Bounds on the spin states of a dimer of σ-, π- and δ-bonded ions with two electrons

The cluster has eight orbitals and two electrons, with model parameters in eV:
- ions A and B: orbitals σ, π, π′ and δ at ε = 0, with π, π′ and δ raised by 0.5; U = 2, J = 0.3
Each atom has Σ εᵢnᵢ + U Σ nᵢ↑nᵢ↓, plus Kanamori's (U − 5J/2)nᵢnⱼ − 2J Sᵢ·Sⱼ + J(c†ᵢ↑c†ᵢ↓cⱼ↓cⱼ↑ + h.c.) for each pair of its orbitals. The hopping −t Σσ (c†ᵢσ cⱼσ + h.c.) has t = 1.2 for A(σ)–B(σ); t = 0.6 for A(π)–B(π) and A(π′)–B(π′); t = 0.15 for A(δ)–B(δ).

E(S) is this finite model's lowest energy with total spin S. Which spin is lowest, and how much of the Hilbert space does a proof need?

Bounds are rounded outwards (lower ones down, upper ones up, after a tiny safety margin that can shift even round values). Unless stated otherwise, differences and percentages come from the printed numbers.

Write n(s) for an atom with n electrons and spin s. The atomic multiplets used below are
- A and B: 0(0) at 0; 1(1/2) at 0 and 0.5; 2(1) at 1.6; 2(0) at 1.846, 2.7 and 3.754

Sort the states of spin S into classes by the multiplet on each atom, merging classes that differ by a symmetry of the bond pattern. If a state's parts have lengths xₖ, then ⟨H⟩ ≥ Σ fₖxₖ² − 2Σ τₖₗxₖxₗ, where fₖ is class k's atomic energy and τₖₗ, for l < k, is the norm of the hopping between two classes. So this comparison matrix's lowest eigenvalue bounds E(S) from below. H also conserves the parity of the electron count in each of {A(σ), B(σ)}, {A(π), B(π)}, {A(π′), B(π′)} and {A(δ), B(δ)}, so each parity sector can have its own matrix, and E(S) is at least the least of their bounds. Numerically a lowest state lies in (even, even, even, even) for S = 0 and (odd, odd, even, even) for S = 1. There the matrix has five classes for S = 0 and two classes for S = 1.

class | A B | f | τ to earlier rows, S = 0 | τ to earlier rows, S = 1 | x² at the bound, S = 0 | true weight
1 | 1(1/2) 1(1/2) | 0 | – | no such state | 0.669 | 0.685
2 | 1(1/2) 1(1/2) | 0.5 | no such state | – | – | –
3 | 1(1/2) 1(1/2) | 1 | – | no such state | 0.014 | 0.0006
4 | 2(1) 0(0) | 1.6 | no such state | 1.80 to 2 | – | –
5 | 2(0) 0(0) | 1.846 | 2.30 to 1, 0.283 to 3 | no such state | 0.301 | 0.304
6 | 2(0) 0(0) | 2.7 | 1.20 to 3 | no such state | 0.001 | 0.00001
7 | 2(0) 0(0) | 3.754 | 0.682 to 1, 0.954 to 3 | no such state | 0.015 | 0.010

With their entries unrounded, the matrices' lowest eigenvalues are at least −1.6465 and −0.8322. Next, keep all states below a cut in f. Alone they give an upper bound. Keeping their coupling to the rest, whose own block is replaced by floors from its comparison matrix, gives a lower bound. For S = 0 the cuts keep 7 and 34 of 36 states. The last row is a verified diagonalization, and the others took 0.04 s in all.

method | E(0) | E(1)
classes by charge alone | ≥ −1.649 | ≥ −1.170
classes by multiplet | ≥ −1.647 | ≥ −0.833
classes by multiplet and parity | ≥ −1.647 | ≥ −0.833
cut at 1 eV | [−1.647, 0.001] | [−0.833, 0.001]
cut at 3 eV | [−1.618, −1.566] | [−0.833, −0.832]
all states | [−1.6174, −1.6173] | [−0.8322, −0.8321]

For S = 0 the multiplet bound in the sector shown misses the last row's upper end by 0.0292 eV, or 1.8% of |E(0)|, which measures the gain from hopping. Making the true state's couplings between classes all negative accounts for 90% of the unrounded slack; that part is interference around loops of classes. The ground state is a singlet, and the triplet is 785.1 to 785.3 meV higher. Given its upper bound, the rows down to classes by charge alone already exclude the other spin shown.

With every hopping scaled, the bound by multiplet and parity and a numerical eigenvector give these brackets.

factor | E(0) | E(1) | width/|E(0)|
0.25 | [−0.17221, −0.17151] | [−0.00001, 0.00001] | 0.41%
0.5 | [−0.5802, −0.5743] | [−0.00476, −0.00475] | 1.0%
1.5 | [−2.816, −2.753] | [−1.70545, −1.70544] | 2.3%
2 | [−4.018, −3.919] | [−2.59178, −2.59177] | 2.5%